The equation of state of the Hubbard model on the square-octagon lattice

Spin-½ electrons move on an infinite two-dimensional lattice with sites A, B, C and D in each cell. Each cell's bonds, with the far end's cell offset in brackets, are of two types:
  α (in squares): A–B, A–D, B–C, C–D
  β (between squares): A–C(1,0), B–D(0,1)
Each site has three bonds.

  H = −Σ_bonds t T_ij + Σ_sites U d_i,

with T_ij = Σ_σ (c†_iσ c_jσ + h.c.), n_i = n_i↑ + n_i↓ and d_i = n_i↑ n_i↓. Here t = 1 and U = 6. Let e(n) be the ground-state energy per site at n electrons per site. What do bounds on it prove about the chemical potential, the charge gap at n = 3/4 and phase separation?

Bounds are rounded outwards (lower ones down, upper ones up), and the lines' intercepts down; a tiny safety margin can shift even round values. Percentages come from the printed numbers.

Lower bounds come from Anderson's argument. In a symmetry-averaged state equivalent terms have equal means, so one cell of H − μ Σ n_i has the same mean as any cluster operator h with the same total coefficient for each type of term. That mean is at least the lowest level of h over all particle numbers. All sites are equivalent. The coefficients are optimized on the sites A00 B00 C00 D01, and then on A01 B10 A11 B11 C11 D11 D12 C21, in 2 s a point. Sites are named by position, so B10 is site B of cell (1,0). Upper bounds are from mean-field states or strips in matrix-product states of bond dimension up to 64. The gap between the two is given relative to the energy that the upper bound gains over uncorrelated sites, filled at random so as to minimize just the on-site terms.

At n = 3/4, with sites numbered from 1 as listed, the coefficients on four sites, at μ = 0.83, round to
  h = −4(T_12 + T_23)/2 − 2 T_24 + 5.63(d_1 + d_3)/2 + 15.55 d_2 + 2.82 d_4 − 0.8(n_1 + n_3)/2 − 2.12 n_2 − 0.4 n_4.
With 0, 1, 2, … electrons the lowest levels are about 0.00, −4.83, −7.190, −7.217, −6.99, −4.88, −2.72, 2.93, 17.36. The proved minimum gives e ≥ [−7.2175 + 0.83 × 3]/4 ≥ −1.182.

The table's other lower bounds, including all those on 8 sites, come from separate certificates that are not shown. Unless stated otherwise, what follows uses the better lower bound in each row. Each certificate holds at every density, as a line of slope μ below e(n).
n | lower bound, 4 sites | lower bound, 8 sites | upper bound | uncorrelated sites | gap | the better bound's line
1/4 | −0.751 | −0.703 | −0.591 | 0 | 19% | −0.222 − 1.926n
1/2 | −1.271 | −1.018 | −0.917 | 0 | 11% | −0.7 − 0.636n
3/4 | −1.182 | −1.002 | −0.797 | 0 | 26% | −1.671 + 0.891n
1 | −0.781 | −0.624 | −0.496 | 0 | 26% | −3.939 + 3.315n
5/4 | 0.318 | 0.498 | 0.705 | 1.500 | 26% | −6.329 + 5.461n
Exactly, e(0) = 0 and e(2) = 6.

Since e is convex, its slopes on either side of n lie between those of any chords to a lower and a higher density. The best chords give:
  n = 1/4: μ ≥ (−0.703 − 0)/0.25 ≥ −2.82 and μ ≤ (−0.917 + 0.703)/0.25 ≤ −0.85
  n = 1/2: μ ≥ (−1.018 + 0.591)/0.25 ≥ −1.71 and μ ≤ (−0.797 + 1.018)/0.25 ≤ 0.89
  n = 3/4: μ ≥ (−1.002 + 0.917)/0.25 ≥ −0.34 and μ ≤ (−0.496 + 1.002)/0.25 ≤ 2.03
  n = 1: μ ≥ (−0.624 + 0.797)/0.25 ≥ 0.69 and μ ≤ (0.705 + 0.624)/0.25 ≤ 5.32
  n = 5/4: μ ≥ (0.498 + 0.496)/0.25 ≥ 3.97 and μ ≤ (6 − 0.498)/0.75 ≤ 7.34
The charge gap at n = 3/4, the jump of the slope, is at most 2.03 + 0.34 = 2.37. Chords cannot show that it is positive.

If two densities coexist, e is linear between them. That rules out these pairs, and any that enclose them:
  0 and 1/2: mixed with weights 1/2 and 1/2, they have energy at least −0.509, but e(1/4) ≤ −0.591;
  1/4 and 3/4: mixed with weights 1/2 and 1/2, they have energy at least −0.853, but e(1/2) ≤ −0.917;
  3/4 and 5/4: mixed with weights 1/2 and 1/2, they have energy at least −0.252, but e(1) ≤ −0.496;
  1 and 2: mixed with weights 3/4 and 1/4, they have energy at least 1.032, but e(5/4) ≤ 0.705.

At a given μ the density minimizes e − μn. A line a + sn and a trial value Φ of e − μn then require a + (s − μ)n ≤ Φ.
  At μ = −0.5 the state with n = 1/2 reaches −0.667, so n ≥ (−0.667 + 0.222)/(−1.926 + 0.5) ≥ 0.31 and n ≤ (−0.667 + 1.671)/(0.891 + 0.5) ≤ 0.73.
  At μ = 1 the state with n = 3/4 reaches −1.547, so n ≥ (−1.547 + 0.700)/(−0.636 − 1) ≥ 0.51 and n ≤ (−1.547 + 3.939)/(3.315 − 1) ≤ 1.04.
  At μ = 2.5 the state with n = 1 reaches −2.996, so n ≥ (−2.996 + 1.671)/(0.891 − 2.5) ≥ 0.82 and n ≤ (−2.996 + 6.329)/(5.461 − 2.5) ≤ 1.13.
  At μ = 4 the state with n = 1 reaches −4.496, so n ≥ (−4.496 + 1.671)/(0.891 − 4) ≥ 0.90 and n ≤ (−4.496 + 6.329)/(5.461 − 4) ≤ 1.26.